The ground-state spin of V₁₂ as a ring of 11 with one edge capped

All 12 sites are V⁴⁺ (s = 1/2). H = Σ J Sᵢ·Sⱼ over 13 bonds (model values, cm⁻¹):
J = 100 on 1–2, 4–5, 9–10
J = 60 on 1–11, 1–12, 2–3, 2–12, 3–4, 5–6, 6–7, 7–8, 8–9, 10–11
Without diagonalizing, which total spin from 0 to 6 has the least energy E(S)? M is the total Sᶻ.

Bounds are rounded outwards (lower ones down, upper ones up) unless marked “about”. Differences and the percentage come from the printed bounds.

Lieb–Mattis fails on the loop 1–2–12–1, with its 3 antiferromagnetic bonds. A best collinear state turns 3, 5, 7, 9, 11, 12 down and frustrates 1–2, for an energy −225 + 2×25 = −175 and |M| = 0.

S(A) sums the spins on the sites A, and a ⊗ b → c gives the sizes of two spins and of their sum. In a coupled state Sᵢ acts as gᵢS(A) (projection theorem), with g = 1 at first. Joining A to B adds the energy K times the product S(A)·S(B), where K = Σ J gᵢgⱼ over the bonds between them:
  Align S(2,11) to 1: g = 1/2.
  Align S(3,12) to 1: g = 1/2.
  Align S(6,8) to 1: g = 1/2.
  S₉ with S₁₀, 1/2 ⊗ 1/2 → 0: product (0 − 0.75 − 0.75)/2 = −0.75, K = 100, energy −75.
  S(6,8) with S₇, 1 ⊗ 1/2 → 1/2: product (0.75 − 2 − 0.75)/2 = −1, K = 2×60×(1/2) = 60, energy −60; g scales by (2 − 1)/0.75 = 4/3 and −1/3.
  S₄ with S(6,7,8), 1/2 ⊗ 1/2 → 1: product (2 − 0.75 − 0.75)/2 = 0.25, K = 0, energy 0; g scales by 1/2 and 1/2.
  S(4,6,7,8) with S₅, 1 ⊗ 1/2 → 1/2: product (0.75 − 2 − 0.75)/2 = −1, K = 100×(1/2) + 60×(1/3) = 70, energy −70; g scales by (2 − 1)/0.75 = 4/3 and −1/3.
  S₁ with S(2,11), 1/2 ⊗ 1 → 1/2: product (0.75 − 0.75 − 2)/2 = −1, K = 100×(1/2) + 60×(1/2) = 80, energy −80; g scales by (0.75 − 1)/0.75 = −1/3 and 4/3.
  S(1,2,11) with S(3,12), 1/2 ⊗ 1 → 1/2: product (0.75 − 0.75 − 2)/2 = −1, K = 60×(−1/3)×(1/2) + 2×60×(1/2)×(2/3) = 30, energy −30; g scales by (0.75 − 1)/0.75 = −1/3 and 4/3.
  S(1,2,3,11,12) with S(4…8), 1/2 ⊗ 1/2 → 0: product (0 − 0.75 − 0.75)/2 = −0.75, K = 60×(2/3)×(2/3) = 80/3, energy −20.
So min E ≤ −75 − 60 − 70 − 80 − 30 − 20 = −335, with S = 0. A matrix-product state certifies E(0) ≤ −359.69. Any sector with a lower bound above that is out.

Split H − 115M into solvable pieces, whose minima add up to a lower bound. M′ is a piece's own M:
  25 S₁·S₁₁ − 25M′ is least at 1/2 ⊗ 1/2 → 0: 25×(−0.75) − 25×0 = −18.75; likewise S₂·S₃
  10 S₃·S₄ − 10M′ is least at 1/2 ⊗ 1/2 → 0: 10×(−0.75) − 10×0 = −7.5; likewise S₁₀·S₁₁
  10 S₅·S₆ − 10M′ is least at 1/2 ⊗ 1/2 → 0: 10×(−0.75) − 10×0 = −7.5; likewise S₈·S₉
  50 S₆·S₇ − 50M′ is least at 1/2 ⊗ 1/2 → 0: 50×(−0.75) − 50×0 = −37.5; likewise S₇·S₈
  25 S₁·S(2,11) is least at 1/2 ⊗ 1 → 1/2: 25×(−1) = −25; likewise S₂·S(1,3)
  10 S₁·S(11,12) − 15M′ is least at 1/2 ⊗ 1 → 1/2: 10×(−1) − 15×(1/2) = −17.5; likewise S₂·S(3,12)
  50 S₄·S(3,5) − 65M′ is least at 1/2 ⊗ 1 → 1/2: 50×(−1) − 65×(1/2) = −82.5; likewise S₁₀·S(9,11)
  50 S₅·S(4,6) − 40M′ is least at 1/2 ⊗ 1 → 1/2: 50×(−1) − 40×(1/2) = −70; likewise S₉·S(8,10)
  10 S₇·S(6,8) − 15M′ is least at 1/2 ⊗ 1 → 1/2: 10×(−1) − 15×(1/2) = −17.5
  25 S(1,2,12)² − 75M′ is least at spin 1/2: 25×0.75 − 75×(1/2) = −18.75
Bonds in several pieces get their full J: 50 + 2×25 = 100 on 1–2; 2×25 + 10 = 60 on 1–11; 50 + 10 = 60 on 1–12, 3–4, 5–6, 6–7; 2×50 = 100 on 4–5 (and bonds equivalent by symmetry). The pieces' fields total 75 + 25 + 15 = 115 on 1, 2; 65 + 25 + 15 + 10 = 115 on 3, 11; 65 + 40 + 10 = 115 on 4, 5, 9, 10; 50 + 40 + 15 + 10 = 115 on 6, 8; 2×50 + 15 = 115 on 7; 75 + 2×15 = 105 on 12. The field missing on single spins costs at most 10×(1/2) = 5. Subtract the squares' s(s+1) terms, 56.25. The sum is −2×18.75 − 2×7.5 − 2×7.5 − 2×37.5 − 2×25 − 2×17.5 − 2×82.5 − 2×70 − 17.5 − 18.75 − 5 − 56.25 = −630, so at M = S, E(S) ≥ −630 + 115S. That reaches −359.69 at S ≈ 2.35, and excludes S ≥ 3.

A moment bound minimizes ⟨H⟩ requiring only ⟨O†O⟩ ≥ 0 for spin polynomials O of a given degree (at degree 3, scalars and vectors on connected sites), and that S² acts as S(S+1) in the moments used. Optimality adds two facts about a sector's lowest state: ⟨[H, Sᵢ·Sⱼ×Sₖ]⟩ = 0, and ⟨[O, [H, O]]⟩ ≥ 0 for O = Σ c Sᵢ·Sⱼ. Certified bounds on E(S) (costs are for S = 0), with a dash where one wasn't run:
S | multiplets | degree 1 (36 moments, <0.1 s) ≥ | degree 2 (796, 0.6 s) ≥ | + optimality (796, 1 s) ≥ | + degree 3 (1213, 2 s) ≥ | trial ≤
0 | 132 | −575.06 | −362.14 | −361.25 | −359.93 | −359.69
1 | 297 | −571.52 | −355.23 | −354.45 | −352.15 | −351.33
2 | 275 | −535.38 | −317.51 | – | – | –
The spins not listed are already excluded.

Degree 1 removes none; degree 2 removes S = 1 and 2. E(0) is enclosed to 0.24 cm⁻¹ (0.067% of 359.69). So the ground state has S = 0, as the collinear state suggests. The lowest level of another spin lies between −352.15 + 359.69 = 7.54 and −351.33 + 359.93 = 8.6 cm⁻¹ higher. In H − hM, no higher spin crosses before h = 7.54 cm⁻¹, about 8.1 T at g = 2 (0.9337 cm⁻¹ per tesla).

Uncertified, symmetrized ⟨Sᵢ·Sⱼ⟩ at S = 0 in the last relaxation (trial state in brackets), for one bond of each symmetry class: −0.19 (−0.19) on 1–2, −0.55 (−0.55) on 1–11, −0.23 (−0.23) on 1–12, −0.28 (−0.27) on 3–4, −0.61 (−0.61) on 4–5, −0.30 (−0.29) on 5–6, −0.47 (−0.47) on 6–7.